The one-dimensional exponential model of [He–H–H–H]⁺

Four electrons on a continuous line repel by w(r) = exp(−r/2), in atomic units. Fixed nuclei of charges 2, 1, 1 and 1 at x = −3, −1, 1 and 3 attract each with v(x) = −2 exp(−|x + 3|/2) − exp(−|x + 1|/2) − exp(−|x − 1|/2) − exp(−|x − 3|/2). E is the lowest singlet, and E′ the second singlet. Nuclear repulsion is not included.

Bounds, including those on v, orbital energies and Onsager's cost, are rounded outwards (lower ones down, upper ones up). Gaps and the percentage recovered come from the printed numbers.

Cutting the line at ±14 with Neumann conditions can only lower E, and v ≥ −0.011 outside. With one, two, three or four electrons out there, their repulsion dropped and the rest bounded as below, the energy is at least −4.696 − 0.011 = −4.707, −3.579 − 2 × 0.011 = −3.601, −2.036 − 3 × 0.011 = −2.069 or −4 × 0.011 = −0.044. So a lower bound for |x| < 14 holds on the whole line, up to −4.707.

At the nuclei, v(−3) = −2 − exp(−1) − exp(−2) − exp(−3) = −2.553, v(−1) = −2 exp(−1) − 1 − exp(−1) − exp(−2) = −2.239, v(1) = −2 exp(−2) − exp(−1) − 1 − exp(−1) = −2.006 and v(3) = −2 exp(−3) − exp(−2) − exp(−1) − 1 = −1.603. Inside the cuts, orbitals 1 to 5 have energies of at least −2.036, −1.692, −1.355, −0.988, −0.667. Dropping w gives E ≥ −2 × 2.036 − 2 × 1.692 = −7.456.

Onsager: w is positive definite, so the four electrons with countercharges 1.2, 0.8, 0.8 and 0.6 at −3, −1, 1 and 3 have energy ≥ 0, self-terms included. In place of their repulsion, v becomes −0.8 exp(−|x + 3|/2) − 0.2 exp(−|x + 1|/2) − 0.2 exp(−|x − 1|/2) − 0.4 exp(−|x − 3|/2), at a cost of ½(4 + 1.2² + 0.8² + 0.8² + 0.6²)w(0) + 2.08w(2) + 1.44w(4) + 0.72w(6) ≤ 4.536. The new levels inside the cuts give E ≥ −2 × 0.603 − 2 × 0.401 − 4.536 = −6.544, recovering 45% of w's effect (about 2.03).

A preliminary trial state gives E ≤ −5.42. Bazley's inequality w ≥ P[P(w + c)⁻¹P]⁻¹P − c holds for any projection P and shift c > 0. If P keeps the orbital products with energy under the cutoff −5.42 + 6c, all others stay at or above −5.42, and a finite matrix gives the bound. Projected singly, the pairs in the orbitals (1,1,2,2), even or odd under exchange, would trade means for harmonic means:
pair | number | ⟨w⟩ | 1/⟨1/(w + 0.02)⟩ − 0.02
(1,1) even | 1 | 0.583 | 0.463
(1,2) odd | 3 | 0.395 − 0.115 ≈ 0.280 | 0.204
(1,2) even | 1 | 0.395 + 0.115 ≈ 0.510 | 0.332
(2,2) even | 1 | 0.448 | 0.245
First order is about −7.456 + 0.583 + 3 × 0.280 + 0.510 + 0.448 ≈ −5.075. The cutoff −5.3 keeps 52 singlets and gives −5.458. The best trial state's main configurations in the first eight orbitals have these uncertified weights.
orbitals | energy | in that matrix's lowest state | in the best trial state
(1,1,2,2) | −2 × 2.036 − 2 × 1.692 = −7.456 | 0.5210 | 0.5134
(1,1,2,3) | −2 × 2.036 − 1.692 − 1.355 = −7.119 | 0.2251 | 0.2251
(1,1,2,4) | −2 × 2.036 − 1.692 − 0.988 = −6.752 | 0.1376 | 0.1413
(1,2,2,3) | −2.036 − 2 × 1.692 − 1.355 = −6.775 | 0.0768 | 0.0697
(1,2,3,3) | −2.036 − 1.692 − 2 × 1.355 = −6.438 | 0.0085 | 0.0097
(1,2,2,5) | −2.036 − 2 × 1.692 − 0.667 = −6.087 | 0.0055 | 0.0065
(1,2,3,4) | −2.036 − 1.692 − 1.355 − 0.988 = −6.071 | 0.0053 | 0.0054
all others | – | 0.0202 | 0.0289

Rayleigh–Ritz with walls at ±14 gives upper bounds, and gaps are relative to w's effect, 2.03.
c | cutoff | Neumann states | lower | upper | gap | time
0.02 | −5.3 | 52 | −5.458 | −5.424 | 1.7% | 0.11 s
0.15 | −4.52 | 151 | −5.441 | −5.427 | 0.69% | 0.19 s
0.3 | −3.62 | 448 | −5.4354 | −5.4290 | 0.32% | 0.42 s
0.5 | −2.42 | 1441 | −5.4329 | −5.4296 | 0.16% | 2.4 s
So −5.4329 ≤ E ≤ −5.4296. The trial state has ⟨Σw⟩ ≈ 1.73 and largest natural occupations 1.979, 1.905, 0.094, 0.018, with 1.55, 0.77, 0.97 and 0.71 electrons nearest to x = −3, −1, 1 and 3.

The same method encloses the other state.
state | bound without w (inside the cuts) | main orbitals and weight | lower | upper | minus E
second singlet | −7.119 | (1,1,3,3), 27% | −5.0890 | −5.0829 | [0.3406, 0.3500]

Moving the four nuclei gives:
spacings | nuclear repulsion | that plus E | E′ − E
1, 1, 1 | 4w(1) + 3w(2) + 2w(3) = 3.9760 | [−3.0755, −3.0703] | [0.5257, 0.5391]
1.5, 1.5, 1.5 | 4w(1.5) + 3w(3) + 2w(4.5) = 2.7697 | [−3.3920, −3.3843] | [0.4352, 0.4501]
2, 2, 2 | 4w(2) + 3w(4) + 2w(6) = 1.977098 | [−3.4559, −3.4525] | [0.3406, 0.3500]
2.5, 2.5, 2.5 | 4w(2.5) + 3w(5) + 2w(7.5) = 1.4393 | [−3.4408, −3.4351] | [0.2610, 0.2756]
3.5, 3.5, 3.5 | 4w(3.5) + 3w(7) + 2w(10.5) = 0.7962 | [−3.3508, −3.3411] | [0.1468, 0.1654]
So along this path the total has a local minimum between (1.5, 1.5, 1.5) and (2.5, 2.5, 2.5).